Two-sided bounds on the ionization energies of AuCN

AuCN is linear, in the order Au–C–N along z. It has Au–C = 1.94 Å and C–N = 1.16 Å. Ĥ is the Coulomb Hamiltonian of 10 electrons (22 more are frozen) in 9 orbitals: 1δ⁴ 3π⁴ 8σ² of Hartree–Fock (RHF) in def2-TZVP (whose core potential replaces a further 60 electrons, not counted in the labels), and the span of their 4 most occupied MP2 natural virtuals. Its rounded integrals define a finite-basis problem, not the continuum one. Energies are in eV, with totals counted from E(RHF) = −227.125 Eh. The Fock levels are 1δ −14.24, 3π −11.67, 8σ −11.67, 4π 9.38 and 5π 18.92. Percentages are uncertified weights of vectors in excitations i → a of the RHF determinant (only the largest are listed).

ψ is the lowest of 1374 ¹A₁ states (in C₂v). Bound the vertical ionization energies I₁ ≤ I₂ ≤ …, counted within each symmetry, to ²A₁, ²B₂ and ²A₂ states of AuCN⁺ in the same orbitals, with trial spaces of up to n + 1 holes and n particles (1h, 2h1p, …) and sharp floors under higher levels. Bounds are rounded outwards. Widths are taken from the printed bounds; other table entries, intermediate steps and diagnostics use unrounded values.

As exceptions, the intervals for I + ε and comparisons between bounds come from the printed numbers. In the tables, the Ritz value θ₁ is an upper bound, and so is rounded up.

A converged Temple bound fixes ψ's energy at −2.0946. Counted from there, Ritz values θ_j are upper bounds on I_j. Let W be the Gram matrix of their residuals, with W₁₁ = σ₁². Let β_m be level m + 1, rounded down after an untimed diagonalization and proved by a Cholesky factorization, so that I_(m+1) ≥ β_m. If θ_m < β_m, the eigenvalues of the m×m matrix θ_j δ_jk − W_jk/√((β_m − θ_j)(β_m − θ_k)) are lower bounds on I₁ to I_m (Lehmann; Temple for m = 1).

²A₁ has 2208 states, beginning with 95% 8σ hole, 94% 1δ hole, 94% 3π 8σ → 4π and 95% 3π 8σ → 4π, and β₁ = 14.13, β₂ = 20.69 and β₃ = 21.73. The bare 8σ hole has θ = 11.667 + 2.095, and 5.0% of its variance is from 2h1p terms; its largest part is 74% 3π² 8σ → 4π². At 3h2p, θ₁ = 11.848, θ₂ = 14.260, W₁₁ = 5.129, W₂₂ = 7.010 and |W₁₂| = 0. Temple gives I₁ ≥ 11.848 − 5.129/(14.13 − 11.848) ≈ 9.60. For m = 2 the diagonal is 11.848 − 5.129/8.842 = 11.27 and 14.260 − 7.010/6.430 = 13.17, so I₁ ≥ 11.26 and I₂ ≥ 13.16.
space | size | ms | θ₁ | σ₁ | I₁ ≥ (m = 1) | I₁ ≥ (m = 2) | I₁ ≥ (m = 3) | I₂ without β₁
1h | 2 | 7 | 13.77 | 8.65 | −190 | −2.93 | – | [2.96, 16.34]
2h1p | 26 | 9 | 13.59 | 8.22 | −111 | 1.57 | −245 | [4.15, 15.94]
3h2p | 200 | 11 | 11.85 | 2.26 | 9.60 | 11.26 | −61.82 | [13.16, 14.27]
4h3p | 712 | 43 | 11.82 | 1.82 | 10.38 | 11.44 | 11.47 | [13.74, 14.20]
5h4p | 1496 | 330 | 11.7577 | 0.236 | 11.7342 | 11.7514 | 11.7521 | [14.124, 14.140]
6h5p | 2008 | 730 | 11.7575 | 0.170 | 11.7452 | 11.7541 | 11.7545 | [14.1331, 14.1385]
At 2h1p, m = 2 is 10 times as tight as Temple. At 3h2p, m = 3 is 33 times looser than Temple.

²B₂ has 2212 states, beginning with 94% 3π hole, 94% 3π² → 4π, 95% 3π² → 4π and 95% 3π² → 4π, and β₁ = 20.70, β₂ = 21.57 and β₃ = 23.06. The bare 3π hole has θ = 11.672 + 2.095, and 14% of its variance is from 2h1p terms; its largest part is 49% 3π³ → 4π². At 2h1p, Temple gives I₁ ≥ 13.360 − 6.764²/(20.70 − 13.360) ≈ 7.12.
space | size | ms | θ₁ | σ₁ | I₁ ≥ (m = 1) | I₁ ≥ (m = 2) | I₁ ≥ (m = 3)
1h | 1 | 4 | 13.77 | 7.48 | 5.69 | – | –
2h1p | 27 | 9 | 13.36 | 6.76 | 7.12 | −41.55 | 3.43
3h2p | 205 | 12 | 12.07 | 1.64 | 11.75 | −15.95 | 7.07
4h3p | 743 | 46 | 12.04 | 1.21 | 11.87 | 11.88 | 11.90
5h4p | 1469 | 300 | 12.0201 | 0.191 | 12.0158 | 12.0162 | 12.0167
6h5p | 2007 | 790 | 12.0197 | 0.0687 | 12.0191 | 12.0191 | 12.0192
At 5h4p, m = 3 is 1.3 times as tight as Temple. At 3h2p, m = 2 is 88 times looser than Temple.

²A₂ has 2188 states, beginning with 94% 1δ hole, 95% 3π 8σ → 4π, 96% 3π 8σ → 4π and 95% 3π 8σ → 4π, and β₁ = 21.73, β₂ = 22.27 and β₃ = 22.79. The bare 1δ hole has θ = 14.238 + 2.095, and 9.8% of its variance is from 2h1p terms; its largest part is 66% 1δ 3π² → 4π². At 2h1p, Temple gives I₁ ≥ 15.939 − 8.260²/(21.73 − 15.939) ≈ 4.15.
space | size | ms | θ₁ | σ₁ | I₁ ≥ (m = 1) | I₁ ≥ (m = 2) | I₁ ≥ (m = 3)
1h | 1 | 4 | 16.34 | 9.16 | 0.78 | – | –
2h1p | 25 | 9 | 15.94 | 8.26 | 4.15 | – | –
3h2p | 195 | 12 | 14.27 | 2.65 | 13.32 | – | −133
4h3p | 707 | 40 | 14.20 | 1.84 | 13.74 | 13.77 | 13.79
5h4p | 1481 | 310 | 14.140 | 0.328 | 14.124 | 14.125 | 14.126
6h5p | 1993 | 720 | 14.1385 | 0.200 | 14.1331 | 14.1335 | 14.1337
At 3h2p, m = 3 is 160 times looser than Temple.

The best bounds, including those from β, compare with Koopmans' theorem (ε is the Fock level, as rounded) as follows, for the distinct tabulated levels enclosed to within 2 eV:
state | largest part | I | width/I | Koopmans' −ε | I + ε
1 ²A₁ | 95% 8σ hole | [11.7545, 11.7575] | 0.026% | 11.67 | [0.0845, 0.0875]
1 ²B₂ | 94% 3π hole | [12.0192, 12.0197] | 0.0042% | 11.67 | [0.3492, 0.3497]
2 ²A₁ | 94% 1δ hole | [14.1331, 14.1385] | 0.038% | 14.24 | [−0.1069, −0.1015]